# Bounds from the two-particle reduced Hamiltonian: one C–C σ bond and two unpaired electrons of triplet silylacetylene with its C1–C2 bond stretched to 2.05 Å

Triplet silylacetylene (C₂H₄Si, SMILES C#C[SiH3], with its heavy atoms numbered from the left), with its C1–C2 bond stretched from 1.21 to 2.05 Å. It lies in the yz plane. We keep 4 electrons in 4 localized ROHF/def2-SVP orbitals of the triplet, and freeze the other 26. Filled in the mean field: 1 = σ(C1–C2). Half filled: 2 = py(C1), 3 = px(C1). Empty: 4 = σ*(C1–C2).

H = Σ h_pq E_pq + ½ Σ (pq|rs) (E_pq E_rs − δ_qr E_ps), where E_pq = a†_p↑ a_q↑ + a†_p↓ a_q↓. It is defined by these rounded integrals, in units of 10 millihartree, with h_pq = h_qp and (pq|rs) = (qp|rs) = (rs|pq). Any others are zero.
h11 = −184, h22 = −164, h33 = −163, h44 = −144, h14 = −24
(11|11) = 50, (11|22) = 41, (11|33) = 40, (11|44) = 52, (22|22) = 53, (22|33) = 49, (22|44) = 41, (33|33) = 55, (33|44) = 41, (44|44) = 58
(12|12) = 4, (13|13) = 3, (14|14) = 16, (23|23) = 3, (24|24) = 2, (34|34) = 3
(11|14) = 2, (22|14) = 12, (33|14) = 13, (44|14) = −2
(12|24) = 3, (13|34) = 3

Proved bounds are rounded outwards, and the gaps between them come from the printed numbers. Means, estimates and other approximate numbers below are rounded one at a time, so a list of them can miss its exact total in the last digit, and one that shows as zero may just be small. The bounds and gains that are used to compare choices come from unrounded coefficients, so a proof with rounded ones can differ from them. Choices that are combined are tuned again together, so their gains do not simply add.

The aim is to bound the lowest energy E of 4 electrons from below, with a proof that diagonalizes only a two-particle matrix.

## A trial state

H is small enough to diagonalize numerically, so we use the ground state and its energy to choose a short trial state, allowing up to nine configurations and 36 determinants in all. For an upper bound, mix these configurations, where |2↑↑0⟩ means a†_1↑ a†_1↓ a†_2↑ a†_3↑ acting on the vacuum, and so on:
φ1 = |2↑↑0⟩
φ2 = |0↑↑2⟩
φ3 = |↑↑↑↓⟩ − |↑↑↓↑⟩ − |↑↓↑↑⟩ + |↓↑↑↑⟩
The determinant |2↑↑0⟩ has the energy −2·184 − 164 − 163 + 50 + 2·41 + 2·40 + 49 − 4 − 3 − 3 = −444. By the Slater–Condon rules, the lower triangle of ⟨φi|H + 444|φj⟩ is
φ1: 0
φ2: 16, 92
φ3: 12, −12, 136
Take ψ = 10 φ1 − 2 φ2 − φ3. Then ⟨ψ|H + 444|ψ⟩ = −424 and ⟨ψ|ψ⟩ = 108, so E ≤ −444 − 424/108 ≤ −447.92.

## Putting every pair in the lowest pair state

Each of N particles belongs to N − 1 pairs, so H is the sum over all pairs of M/(N − 1), where M = h(1) + h(2) + (N − 1) v(1, 2) is Coleman's reduced Hamiltonian for two particles, and v is the repulsion. If M's lowest eigenvalue is m, then M − m is a sum of projectors on pair states, each of which contributes the square of an operator that removes a pair. There are N(N − 1)/2 pairs, so E ≥ N m/2.

Write s12 for the singlet pair state of orbitals 1 and 2, t12 for their triplets, and so on. The diagonal of M is 2 h_pp + (N − 1)(pp|pp) for s_pp, and h_pp + h_qq + (N − 1)((pp|qq) ± (pq|pq)) for s_pq and t_pq. All eigenvalues below include the off-diagonal elements too, and were bounded in exact arithmetic.

With N = 4 electrons, the diagonal is
s11 −218, s12 −213, s13 −218, s14 −124, s22 −169, s23 −171, s24 −179, s33 −161, s34 −175, s44 −114
t12 −237, t13 −236, t14 −220, t23 −189, t24 −191, t34 −193
Its lowest singlet and triplet eigenvalues are at least −239.48 and −237.2, so E ≥ −2·239.48 = −478.96.

The same can be done with the 4 holes. The completely filled state has the energy −100. Holes repel each other as electrons do, and their one-particle matrix is minus the Fock matrix of that state, h′_pq = −h_pq − Σ_r (2 (pq|rr) − (pr|rq)):
h′11 = −109, h′22 = −142, h′33 = −143, h′44 = −161, h′14 = −20

With N = 4 holes, the diagonal is
s11 −68, s12 −116, s13 −123, s14 −66, s22 −125, s23 −129, s24 −174, s33 −121, s34 −172, s44 −148
t12 −140, t13 −141, t14 −162, t23 −147, t24 −186, t34 −190
Its lowest singlet and triplet eigenvalues are at least −184.71 and −191.97, so E ≥ −100 − 2·191.97 = −483.94.

Electrons do better, so go on with electrons. The bound is still about 31.0 below the upper bound.

## Limits on how the pairs can be distributed

From now on let s12 and t12 also stand for the mean numbers of electron pairs in those states, and n1 for the mean number of electrons in orbital 1. Counting pairs gives 3 n1 = 2 s11 + Σ_q (s1q + t1q), over q ≠ 1. The bound lets all 6 pairs sit in one state, which fermions can't do. None of these quantities can be negative:
- 3 − Σ s, summed over all singlet states, which is half the excess of the total spin squared over its least value.
- 1 − n_p + s_pp, 2 − n_p − n_q + 2 s_pq and 6 − 3 n_p − 3 n_q + 2 t_pq, from squaring the operators that add a pair of electrons (the Q condition).
- n_p − 2 s_pp, n_p + s_pq − t_pq and 3 n_p − 3 s_pq − t_pq, from squaring the operators that flip a spin in p, or move a particle from p to q without or with a spin matrix (the G condition).
Subtracting any positive multiples of them from H only lowers it, and changes only the diagonal of M and a constant. Subtracting x s_pq or x t_pq lowers that element by 3x, and subtracting x n_p lowers each element by x for each of its particles in p.

Optimizing all 45 quantities together shows that they could raise the bound to about −457.42 (computed, not proved), and we look for a short proof that comes close to that. We add a few quantities at a time, and stop when the rest would close little of the gap to the upper bound.

## Round 1

The bound so far would be reached by about these numbers of pairs, after sharing out any under 0.1 among the rest:
s11 = 5.3, s22 = 0.13, s44 = 0.57
They imply n ≈ (3.53, 0.09, 0.00, 0.38), against (1.89, 1.00, 1.00, 0.11) in ψ. That puts more than two electrons in orbital 1. By itself a quantity can help only if it is negative for these numbers, and it can be used most heavily if it is nearly zero in ψ. Each table has a selection of the quantities not yet subtracted. Of those that are clearly negative, it has up to seven that are most negative compared with their effect on M, and any with Σ s. Of those that are clearly positive, it has the one that is smallest in ψ. The last column is what each quantity would add alone, with the best multiples (computed, not proved).

| quantity | for these numbers | in ψ | gain |
| --- | --- | --- | --- |
| 3 − Σ s | −3.00 | 1.00 | 2.3 |
| n1 − 2 s11 | −7.07 | 0.04 | 3.5 |
| 1 − n2 + s22 | 1.04 | 0.00 | 0.0 |
| 2 − n1 − n2 + 2 s12 | −1.62 | 0.07 | 5.1 |
| 6 − 3 n1 − 3 n2 + 2 t12 | −4.86 | 0.15 | 2.0 |
| 6 − 3 n1 − 3 n3 + 2 t13 | −4.60 | 0.15 | 2.3 |
| 2 − n1 − n4 + 2 s14 | −1.91 | 0.00 | 4.6 |
| 6 − 3 n1 − 3 n4 + 2 t14 | −5.74 | 0.07 | 4.6 |

Optimizing these together, and leaving out those that add little, leads us to subtract
3.2(2 − n1 − n2 + 2 s12)

This leaves the constant 6.4 to pay, and the diagonal of M becomes
s11 −211.6, s12 −225.8, s13 −214.8, s14 −120.8, s22 −162.6, s23 −167.8, s24 −175.8, s33 −161, s34 −175, s44 −114
t12 −230.6, t13 −232.8, t14 −216.8, t23 −185.8, t24 −187.8, t34 −193
Its lowest singlet and triplet eigenvalues are at least −233.78 and −233.69, so E ≥ −2·233.78 − 6.4 = −473.96.

## Round 2

The bound so far would be reached by about these numbers of pairs, after sharing out any under 0.1 among the rest:
s11 = 4.46, s12 = 0.8, s22 = 0.1, s24 = 0.11, s44 = 0.53
They imply n ≈ (3.24, 0.37, 0.00, 0.39).

| quantity | for these numbers | in ψ | gain |
| --- | --- | --- | --- |
| 3 − Σ s | −3.00 | 1.00 | 0.0 |
| n1 − 2 s11 | −5.68 | 0.04 | 0.1 |
| 1 − n2 + s22 | 0.73 | 0.00 | 0.0 |
| 6 − 3 n1 − 3 n2 + 2 t12 | −4.83 | 0.15 | 0.1 |
| 2 − n1 − n3 + 2 s13 | −1.24 | 0.07 | 2.0 |
| 6 − 3 n1 − 3 n3 + 2 t13 | −3.72 | 0.15 | 0.0 |
| 2 − n1 − n4 + 2 s14 | −1.63 | 0.00 | 0.2 |
| 6 − 3 n1 − 3 n4 + 2 t14 | −4.89 | 0.07 | 0.2 |

Optimizing these together with the ones subtracted earlier, and leaving out those that add little, leads us to subtract, in all,
1.9(2 − n1 − n2 + 2 s12) + 1.5(2 − n1 − n3 + 2 s13) + 0.8(6 − 3 n1 − 3 n4 + 2 t14)

This leaves the constant 11.6 to pay, and the diagonal of M becomes
s11 −206.4, s12 −216.7, s13 −219.7, s14 −115.8, s22 −165.2, s23 −167.6, s24 −174.7, s33 −158, s34 −171.1, s44 −109.2
t12 −229.3, t13 −228.7, t14 −216.6, t23 −185.6, t24 −186.7, t34 −189.1
Its lowest singlet and triplet eigenvalues are at least −229.56 and −229.59, so E ≥ −2·229.59 − 11.6 = −470.78.

## Round 3

The bound so far would be reached by about these numbers of pairs, after sharing out any under 0.1 among the rest:
s13 = 0.92, s34 = 0.15, t12 = 0.25, t13 = 4.58, t34 = 0.1
They imply n ≈ (1.92, 0.08, 1.92, 0.08).

| quantity | for these numbers | in ψ | gain |
| --- | --- | --- | --- |
| 1 − n1 + s11 | −0.92 | 0.04 | 6.7 |
| 1 − n2 + s22 | 0.92 | 0.00 | 0.0 |
| 1 − n3 + s33 | −0.92 | 0.00 | 0.8 |
| n1 + s13 − t13 | −1.74 | 0.96 | 0.8 |
| 3 n1 − 3 s13 − t13 | −1.59 | 2.81 | 0.4 |
| n3 + s13 − t13 | −1.74 | 0.07 | 1.8 |
| 3 n3 − 3 s13 − t13 | −1.59 | 0.15 | 1.6 |
| 3 n4 − 3 s34 − t34 | −0.30 | 0.15 | 0.8 |

Optimizing these together with the ones subtracted earlier, and leaving out those that add little, leads us to subtract, in all,
8.3(1 − n1 + s11) + 2.2(2 − n1 − n2 + 2 s12) + 7.1(2 − n1 − n3 + 2 s13) + 6.3(3 n3 − 3 s13 − t13) + 5(6 − 3 n1 − 3 n4 + 2 t14)

This leaves the constant 56.9 to pay, and the diagonal of M becomes
s11 −177.7, s12 −191.4, s13 −183.1, s14 −76.4, s22 −164.6, s23 −180.6, s24 −161.8, s33 −184.6, s34 −171.8, s44 −84
t12 −202.2, t13 −196.3, t14 −202.4, t23 −198.6, t24 −173.8, t34 −189.8
Its lowest singlet and triplet eigenvalues are at least −202.52 and −202.52, so E ≥ −2·202.52 − 56.9 = −461.94.

## Round 4

The bound so far would be reached by about these numbers of pairs, after sharing out any under 0.1 among the rest:
s11 = 1.21, s12 = 0.64, s13 = 0.19, s24 = 0.17, s33 = 0.13, s34 = 0.12, s44 = 0.12, t12 = 2.26, t14 = 1.16
They imply n ≈ (2.22, 1.02, 0.19, 0.56).

| quantity | for these numbers | in ψ | gain |
| --- | --- | --- | --- |
| n1 − 2 s11 | −0.20 | 0.04 | 1.4 |
| 1 − n3 + s33 | 0.94 | 0.00 | 0.0 |
| n3 − 2 s33 | −0.07 | 1.00 | 0.1 |
| n2 + s12 − t12 | −0.60 | 0.07 | 1.1 |
| 3 n2 − 3 s12 − t12 | −1.11 | 0.15 | 2.1 |
| 6 − 3 n1 − 3 n3 + 2 t13 | −1.24 | 0.15 | 1.4 |
| 2 − n1 − n4 + 2 s14 | −0.79 | 0.00 | 4.1 |
| n4 + s14 − t14 | −0.60 | 0.07 | 2.9 |

Optimizing these together with the ones subtracted earlier, and leaving out those that add little, leads us to subtract, in all,
12.4(1 − n1 + s11) + 2.2(2 − n1 − n2 + 2 s12) + 2.5(2 − n1 − n3 + 2 s13) + 1.6(3 n3 − 3 s13 − t13) + 6.9(2 − n1 − n4 + 2 s14) + 7.3(6 − 3 n1 − 3 n4 + 2 t14)

This leaves the constant 79.4 to pay, and the diagonal of M becomes
s11 −163.4, s12 −178.1, s13 −175, s14 −90.7, s22 −164.6, s23 −171.1, s24 −148, s33 −165.6, s34 −148.5, s44 −56.4
t12 −188.9, t13 −187.6, t14 −189.1, t23 −189.1, t24 −160, t34 −166.5
Its lowest singlet and triplet eigenvalues are at least −189.19 and −189.21, so E ≥ −2·189.21 − 79.4 = −457.82.

## Where the slack is

As we saw, all the quantities together give about −457.42. They only change the diagonal of M. The full D, Q and G conditions, whose squares also mix different orbitals, would give about −448.37 with the same limit on the spin (both computed, not proved).

The lower bound is at most 9.90 below the upper bound. Evaluating each nonnegative part in ψ shows where that slack lies.

| part | slack |
| --- | --- |
| 12.4(1 − n1 + s11) | 0.46 |
| 2.2(2 − n1 − n2 + 2 s12) | 0.16 |
| 2.5(2 − n1 − n3 + 2 s13) | 0.19 |
| 1.6(3 n3 − 3 s13 − t13) | 0.24 |
| 6.9(2 − n1 − n4 + 2 s14) | 0.00 |
| 7.3(6 − 3 n1 − 3 n4 + 2 t14) | 0.54 |
| the pairs above the lowest eigenvalue of M | 8.31 |

## Result

So −457.82 ≤ E ≤ −447.92 is proved for this Hamiltonian. The window is 9.90 wide (about 99 millihartree). Diagonalizing in floating point gives E ≈ −447.99, which isn't part of the proof.

# The same method for 4 electrons in 4 orbitals of triplet silylacetylene with its C1–C2 bond stretched to 2.50 Å

Triplet silylacetylene (C₂H₄Si, SMILES C#C[SiH3], with its heavy atoms numbered from the left), with its C1–C2 bond stretched from 1.21 to 2.50 Å. It lies in the yz plane. Bond lengths in Å: C1–H4 1.05. We keep 4 electrons in 4 localized ROHF/def2-SVP orbitals of the triplet, and freeze the other 26. Filled in the mean field: 1 = σ(C2–C1–H4). Half filled: 2 = py(C1), 3 = px(C1). Empty: 4 = σ*(C1–C2).

H = Σ h_pq E_pq + ½ Σ (pq|rs) (E_pq E_rs − δ_qr E_ps), where E_pq = a†_p↑ a_q↑ + a†_p↓ a_q↓. It is defined by these rounded integrals, in units of 10 millihartree, with h_pq = h_qp and (pq|rs) = (qp|rs) = (rs|pq). Any others are zero.
h11 = −161, h22 = −160, h33 = −160, h44 = −122, h14 = −26
(11|11) = 40, (11|22) = 38, (11|33) = 38, (11|44) = 38, (22|22) = 55, (22|33) = 50, (22|44) = 36, (33|33) = 56, (33|44) = 36, (44|44) = 51
(12|12) = 2, (13|13) = 2, (14|14) = 12, (23|23) = 3, (24|24) = 2, (34|34) = 2
(11|14) = 4, (22|14) = 11, (33|14) = 12, (44|14) = −4
(12|24) = 1, (13|34) = 1

The aim is to bound the lowest energy E of 4 electrons from below, with a proof that diagonalizes only a two-particle matrix.

## A trial state

H is small enough to diagonalize numerically, so we use the ground state and its energy to choose a short trial state, allowing up to nine configurations and 36 determinants in all. For an upper bound, mix these configurations, where |2↑↑0⟩ means a†_1↑ a†_1↓ a†_2↑ a†_3↑ acting on the vacuum, and so on:
φ1 = |2↑↑0⟩
φ2 = |0↑↑2⟩
φ3 = 2|↑↑↑↓⟩ − |↑↑↓↑⟩ − |↑↓↑↑⟩
The determinant |2↑↑0⟩ has the energy −2·161 − 160 − 160 + 40 + 2·38 + 2·38 + 50 − 2 − 2 − 3 = −407. By the Slater–Condon rules, the lower triangle of ⟨φi|H + 407|φj⟩ is
φ1: 0
φ2: 12, 81
φ3: 4, −20, 190
Take ψ = 20 φ1 − 3 φ2 − φ3. Then ⟨ψ|H + 407|ψ⟩ = −801 and ⟨ψ|ψ⟩ = 415, so E ≤ −407 − 801/415 ≤ −408.93.

## Putting every pair in the lowest pair state

All eigenvalues below include the off-diagonal elements too, and were bounded in exact arithmetic.

With N = 4 electrons, the diagonal is
s11 −202, s12 −201, s13 −201, s14 −133, s22 −155, s23 −161, s24 −168, s33 −152, s34 −168, s44 −91
t12 −213, t13 −213, t14 −205, t23 −179, t24 −180, t34 −180
Its lowest singlet and triplet eigenvalues are at least −213.53 and −214.43, so E ≥ −2·214.43 = −428.86.

The same can be done with the 4 holes. The completely filled state has the energy −106. Holes repel each other as electrons do, and their one-particle matrix is minus the Fock matrix of that state, h′_pq = −h_pq − Σ_r (2 (pq|rr) − (pr|rq)):
h′11 = −91, h′22 = −136, h′33 = −137, h′44 = −133, h′14 = −18

With N = 4 holes, the diagonal is
s11 −62, s12 −107, s13 −108, s14 −74, s22 −107, s23 −114, s24 −155, s33 −106, s34 −156, s44 −113
t12 −119, t13 −120, t14 −146, t23 −132, t24 −167, t34 −168
Its lowest singlet and triplet eigenvalues are at least −163.9 and −172.31, so E ≥ −106 − 2·172.31 = −450.62.

Electrons do better, so go on with electrons. The bound is still about 19.9 below the upper bound.

## Limits on how the pairs can be distributed

From now on let s12 and t12 also stand for the mean numbers of electron pairs in those states, and n1 for the mean number of electrons in orbital 1. Counting pairs gives 3 n1 = 2 s11 + Σ_q (s1q + t1q), over q ≠ 1. None of these quantities can be negative:
- 3 − Σ s, summed over all singlet states, which is half the excess of the total spin squared over its least value.
- 1 − n_p + s_pp, 2 − n_p − n_q + 2 s_pq and 6 − 3 n_p − 3 n_q + 2 t_pq, from squaring the operators that add a pair of electrons (the Q condition).
- n_p − 2 s_pp, n_p + s_pq − t_pq and 3 n_p − 3 s_pq − t_pq, from squaring the operators that flip a spin in p, or move a particle from p to q without or with a spin matrix (the G condition).
Subtracting x s_pq or x t_pq lowers that element by 3x, and subtracting x n_p lowers each element by x for each of its particles in p.

Optimizing all 45 quantities together shows that they could raise the bound to about −414.13 (computed, not proved), and we look for a short proof that comes close to that.

## Round 1

The bound so far would be reached by about these numbers of pairs, after sharing out any under 0.1 among the rest:
t13 = 5.76, t34 = 0.24
They imply n ≈ (1.92, 0.00, 2.00, 0.08), against (1.94, 1.00, 1.00, 0.06) in ψ. The last column is what each quantity would add alone, with the best multiples (computed, not proved).

| quantity | for these numbers | in ψ | gain |
| --- | --- | --- | --- |
| 1 − n1 + s11 | −0.92 | 0.02 | 0.4 |
| 1 − n2 + s22 | 1.00 | 0.00 | 0.0 |
| 1 − n3 + s33 | −1.00 | 0.00 | 0.9 |
| 2 − n1 − n3 + 2 s13 | −1.92 | 0.02 | 1.9 |
| n1 + s13 − t13 | −3.84 | 0.97 | 0.9 |
| n3 + s13 − t13 | −3.76 | 0.02 | 1.8 |
| 2 − n3 − n4 + 2 s34 | −0.08 | 0.99 | 0.1 |
| n4 + s34 − t34 | −0.16 | 0.04 | 0.6 |

Optimizing these together, and leaving out those that add little, leads us to subtract
(1 − n2 + s22) + 1.2(2 − n1 − n3 + 2 s13) + 0.4(n3 + s13 − t13)

This leaves the constant 3.4 to pay, and the diagonal of M becomes
s11 −199.6, s12 −198.8, s13 −207.4, s14 −131.8, s22 −156, s23 −159.2, s24 −167, s33 −150.4, s34 −167.2, s44 −91
t12 −210.8, t13 −209.8, t14 −203.8, t23 −177.2, t24 −179, t34 −179.2
Its lowest singlet and triplet eigenvalues are at least −211.3 and −211.33, so E ≥ −2·211.33 − 3.4 = −426.06.

## Round 2

The bound so far would be reached by about these numbers of pairs, after sharing out any under 0.1 among the rest:
s11 = 1.48, s13 = 0.46, t12 = 3.09, t13 = 0.97
They imply n ≈ (2.49, 1.03, 0.48, 0.00).

| quantity | for these numbers | in ψ | gain |
| --- | --- | --- | --- |
| 1 − n3 + s33 | 0.52 | 0.00 | 0.0 |
| 2 − n1 − n2 + 2 s12 | −1.52 | 0.02 | 2.4 |
| n1 + s12 − t12 | −0.60 | 0.97 | 0.2 |
| n2 + s12 − t12 | −2.06 | 0.02 | 1.0 |
| 6 − 3 n1 − 3 n3 + 2 t13 | −0.97 | 0.09 | 0.5 |
| 3 n3 − 3 s13 − t13 | −0.92 | 0.09 | 3.4 |
| 2 − n1 − n4 + 2 s14 | −0.49 | 0.01 | 1.1 |
| 6 − 3 n1 − 3 n4 + 2 t14 | −1.48 | 0.02 | 1.1 |

Optimizing these together with the ones subtracted earlier, and leaving out those that add little, leads us to subtract, in all,
3.2(1 − n2 + s22) + 1.7(n2 + s12 − t12) + 5.5(n3 + s13 − t13) + 4(3 n3 − 3 s13 − t13) + 3.2(2 − n1 − n4 + 2 s14) + 1.7(6 − 3 n1 − 3 n4 + 2 t14)

This leaves the constant 19.8 to pay, and the diagonal of M becomes
s11 −185.4, s12 −196.3, s13 −190.7, s14 −135.6, s22 −161.6, s23 −177, s24 −158.2, s33 −187, s34 −177.2, s44 −74.4
t12 −198.1, t13 −193.7, t14 −198.6, t23 −195, t24 −170.2, t34 −189.2
Its lowest singlet and triplet eigenvalues are at least −198.77 and −198.81, so E ≥ −2·198.81 − 19.8 = −417.42.

## Round 3

This round allows every quantity subtracted earlier, including any since left out. With those, the best bound would be reached by about these numbers of pairs, after sharing out any under 0.1 among the rest:
s12 = 0.97, s13 = 0.51, s34 = 0.19, t12 = 1.98, t13 = 1.52, t34 = 0.83
They imply n ≈ (1.66, 0.98, 1.02, 0.34).

| quantity | for these numbers | in ψ | gain |
| --- | --- | --- | --- |
| 1 − n1 + s11 | −0.66 | 0.02 | 3.0 |
| 3 n2 − 3 s12 − t12 | −1.94 | 0.09 | 2.3 |
| n2 + s23 − t23 | 0.98 | 0.00 | 0.0 |
| n4 + s34 − t34 | −0.30 | 0.04 | 0.1 |
| 3 n4 − 3 s34 − t34 | −0.38 | 0.07 | 0.2 |

Optimizing these together with the ones subtracted earlier, and leaving out those that add little, leads us to subtract, in all,
10.4(1 − n1 + s11) + 1.6(n2 + s12 − t12) + 1.5(n3 + s13 − t13) + 8(2 − n1 − n4 + 2 s14) + 5.1(6 − 3 n1 − 3 n4 + 2 t14) + 1.7(n2 + s23 − t23)

This leaves the constant 57 to pay, and the diagonal of M becomes
s11 −165.8, s12 −175.4, s13 −173.3, s14 −124, s22 −161.6, s23 −170.9, s24 −148, s33 −155, s34 −146.2, s44 −44.4
t12 −177.8, t13 −176.3, t14 −178.6, t23 −178.7, t24 −160, t34 −158.2
Its lowest singlet and triplet eigenvalues are at least −178.7 and −178.7, so E ≥ −2·178.7 − 57 = −414.4.

## Where the slack is

As we saw, all the quantities together give about −414.13. They only change the diagonal of M. The full D, Q and G conditions, whose squares also mix different orbitals, would give about −409.17 with the same limit on the spin (both computed, not proved).

The lower bound is at most 5.47 below the upper bound.

| part | slack |
| --- | --- |
| 10.4(1 − n1 + s11) | 0.23 |
| 1.6(n2 + s12 − t12) | 0.04 |
| 1.5(n3 + s13 − t13) | 0.04 |
| 8(2 − n1 − n4 + 2 s14) | 0.08 |
| 5.1(6 − 3 n1 − 3 n4 + 2 t14) | 0.10 |
| 1.7(n2 + s23 − t23) | 0.00 |
| the pairs above the lowest eigenvalue of M | 4.99 |
| rounding of the total and of the rows above | −0.01 |

## Result

So −414.40 ≤ E ≤ −408.93 is proved for this Hamiltonian. The window is 5.47 wide (about 55 millihartree). Diagonalizing in floating point gives E ≈ −408.99, which isn't part of the proof.

# The same method for 4 electrons in 4 orbitals of triplet silylacetylene with its C1–C2 bond stretched to 3.05 Å

Triplet silylacetylene (C₂H₄Si, SMILES C#C[SiH3], with its heavy atoms numbered from the left), with its C1–C2 bond stretched from 1.21 to 3.05 Å. It lies in the yz plane. Bond lengths in Å: C1–H4 1.05. We keep 4 electrons in 4 localized ROHF/def2-SVP orbitals of the triplet, and freeze the other 26. Filled in the mean field: 1 = σ(C2–C1–H4). Half filled: 2 = py(C1), 3 = px(C1). Empty: 4 = σ*(C1–C2).

H = Σ h_pq E_pq + ½ Σ (pq|rs) (E_pq E_rs − δ_qr E_ps), where E_pq = a†_p↑ a_q↑ + a†_p↓ a_q↓. It is defined by these rounded integrals, in units of 10 millihartree, with h_pq = h_qp and (pq|rs) = (qp|rs) = (rs|pq). Any others are zero.
h11 = −177, h22 = −162, h33 = −162, h44 = −104, h14 = −27
(11|11) = 47, (11|22) = 40, (11|33) = 40, (11|44) = 30, (22|22) = 56, (22|33) = 50, (22|44) = 30, (33|33) = 56, (33|44) = 30, (44|44) = 46
(12|12) = 2, (13|13) = 2, (14|14) = 8, (23|23) = 3, (24|24) = 2, (34|34) = 2
(11|14) = 7, (22|14) = 10, (33|14) = 10, (44|14) = −6

The aim is to bound the lowest energy E of 4 electrons from below, with a proof that diagonalizes only a two-particle matrix.

## A trial state

H is small enough to diagonalize numerically, so we use the ground state and its energy to choose a short trial state, allowing up to nine configurations and 36 determinants in all. For an upper bound, mix these configurations, where |2↑↑0⟩ means a†_1↑ a†_1↓ a†_2↑ a†_3↑ acting on the vacuum, and so on:
φ1 = |2↑↑0⟩
φ2 = |0↑↑2⟩
The determinant |2↑↑0⟩ has the energy −2·177 − 162 − 162 + 47 + 2·40 + 2·40 + 50 − 2 − 2 − 3 = −428. By the Slater–Condon rules, the lower triangle of ⟨φi|H + 428|φj⟩ is
φ1: 0
φ2: 8, 105
Take ψ = 50 φ1 − 4 φ2. Then ⟨ψ|H + 428|ψ⟩ = −1520 and ⟨ψ|ψ⟩ = 2516, so E ≤ −428 − 1520/2516 ≤ −428.60.

## Putting every pair in the lowest pair state

All eigenvalues below include the off-diagonal elements too, and were bounded in exact arithmetic.

With N = 4 electrons, the diagonal is
s11 −213, s12 −213, s13 −213, s14 −167, s22 −156, s23 −165, s24 −170, s33 −156, s34 −170, s44 −70
t12 −225, t13 −225, t14 −215, t23 −183, t24 −182, t34 −182
Its lowest singlet and triplet eigenvalues are at least −217.72 and −225.21, so E ≥ −2·225.21 = −450.42.

The same can be done with the 4 holes. The completely filled state has the energy −163. Holes repel each other as electrons do, and their one-particle matrix is minus the Fock matrix of that state, h′_pq = −h_pq − Σ_r (2 (pq|rr) − (pr|rq)):
h′11 = −78, h′22 = −127, h′33 = −127, h′44 = −110, h′14 = −14

With N = 4 holes, the diagonal is
s11 −15, s12 −79, s13 −79, s14 −74, s22 −86, s23 −95, s24 −141, s33 −86, s34 −141, s44 −82
t12 −91, t13 −91, t14 −122, t23 −113, t24 −153, t34 −153
Its lowest singlet and triplet eigenvalues are at least −144.89 and −156.89, so E ≥ −163 − 2·156.89 = −476.78.

Electrons do better, so go on with electrons. The bound is still about 21.8 below the upper bound.

## Limits on how the pairs can be distributed

From now on let s12 and t12 also stand for the mean numbers of electron pairs in those states, and n1 for the mean number of electrons in orbital 1. Counting pairs gives 3 n1 = 2 s11 + Σ_q (s1q + t1q), over q ≠ 1. None of these quantities can be negative:
- 3 − Σ s, summed over all singlet states, which is half the excess of the total spin squared over its least value.
- 1 − n_p + s_pp, 2 − n_p − n_q + 2 s_pq and 6 − 3 n_p − 3 n_q + 2 t_pq, from squaring the operators that add a pair of electrons (the Q condition).
- n_p − 2 s_pp, n_p + s_pq − t_pq and 3 n_p − 3 s_pq − t_pq, from squaring the operators that flip a spin in p, or move a particle from p to q without or with a spin matrix (the G condition).
Subtracting x s_pq or x t_pq lowers that element by 3x, and subtracting x n_p lowers each element by x for each of its particles in p.

Optimizing all 45 quantities together shows that they could raise the bound to about −430.13 (computed, not proved), and we look for a short proof that comes close to that.

## Round 1

The bound so far would be reached by about these numbers of pairs, after sharing out any under 0.1 among the rest:
t12 = 3, t13 = 3
They imply n ≈ (2.00, 1.00, 1.00, 0.00), against (1.99, 1.00, 1.00, 0.01) in ψ. The last column is what each quantity would add alone, with the best multiples (computed, not proved).

| quantity | for these numbers | in ψ | gain |
| --- | --- | --- | --- |
| 1 − n1 + s11 | −1.00 | 0.01 | 3.8 |
| n1 − 2 s11 | 2.00 | 0.00 | 0.0 |
| 2 − n1 − n2 + 2 s12 | −1.00 | 0.01 | 0.0 |
| n1 + s12 − t12 | −1.00 | 0.99 | 0.0 |
| n2 + s12 − t12 | −2.00 | 0.01 | 0.0 |
| 2 − n1 − n3 + 2 s13 | −1.00 | 0.01 | 0.0 |
| n1 + s13 − t13 | −1.00 | 0.99 | 0.0 |
| n3 + s13 − t13 | −2.00 | 0.01 | 0.0 |

Optimizing these together, and leaving out those that add little, leads us to subtract
53.6(1 − n1 + s11) + 20.9(n1 − 2 s11) + 2.2(n2 + s12 − t12) + 2.2(n3 + s13 − t13)

This leaves the constant 53.6 to pay, and the diagonal of M becomes
s11 −183, s12 −189.1, s13 −189.1, s14 −134.3, s22 −160.4, s23 −169.4, s24 −172.2, s33 −160.4, s34 −172.2, s44 −70
t12 −187.9, t13 −187.9, t14 −182.3, t23 −187.4, t24 −184.2, t34 −184.2
Its lowest singlet and triplet eigenvalues are at least −189.62 and −189.58, so E ≥ −2·189.62 − 53.6 = −432.84.

## Round 2

The bound so far would be reached by about these numbers of pairs, after sharing out any under 0.1 among the rest:
s11 = 1.03, s12 = 0.6, s13 = 0.6, t12 = 1.44, t13 = 1.44, t24 = 0.45, t34 = 0.44
They imply n ≈ (2.05, 0.83, 0.83, 0.30).

| quantity | for these numbers | in ψ | gain |
| --- | --- | --- | --- |
| 1 − n2 + s22 | 0.17 | 0.00 | 0.0 |
| 3 n2 − 3 s12 − t12 | −0.75 | 0.02 | 0.0 |
| 3 n3 − 3 s13 − t13 | −0.76 | 0.02 | 0.0 |
| 2 − n1 − n4 + 2 s14 | −0.34 | 0.00 | 0.7 |
| 6 − 3 n1 − 3 n4 + 2 t14 | −1.03 | 0.00 | 1.7 |
| n4 + s24 − t24 | −0.15 | 0.01 | 0.0 |
| n4 + s34 − t34 | −0.14 | 0.01 | 0.0 |

Optimizing these together with the ones subtracted earlier, and leaving out those that add little, leads us to subtract, in all,
12.5(1 − n1 + s11) + 2(n2 + s12 − t12) + 2(n3 + s13 − t13) + 7.7(2 − n1 − n4 + 2 s14) + 4.7(6 − 3 n1 − 3 n4 + 2 t14)

This leaves the constant 56.1 to pay, and the diagonal of M becomes
s11 −181.9, s12 −186.7, s13 −186.7, s14 −157.1, s22 −160, s23 −169, s24 −150.2, s33 −160, s34 −150.2, s44 −26.4
t12 −186.7, t13 −186.7, t14 −187.1, t23 −187, t24 −162.2, t34 −162.2
Its lowest singlet and triplet eigenvalues are at least −186.99 and −187.1, so E ≥ −2·187.1 − 56.1 = −430.3.

## Where the slack is

As we saw, all the quantities together give about −430.13. They only change the diagonal of M. The full D, Q and G conditions, whose squares also mix different orbitals, would give about −428.71 with the same limit on the spin (both computed, not proved).

The lower bound is at most 1.70 below the upper bound.

| part | slack |
| --- | --- |
| 12.5(1 − n1 + s11) | 0.08 |
| 2(n2 + s12 − t12) | 0.01 |
| 2(n3 + s13 − t13) | 0.01 |
| 7.7(2 − n1 − n4 + 2 s14) | 0.00 |
| 4.7(6 − 3 n1 − 3 n4 + 2 t14) | 0.00 |
| the pairs above the lowest eigenvalue of M | 1.59 |
| rounding of the total and of the rows above | 0.01 |

## Result

So −430.30 ≤ E ≤ −428.60 is proved for this Hamiltonian. The window is 1.70 wide (about 17 millihartree). Diagonalizing in floating point gives E ≈ −428.65, which isn't part of the proof.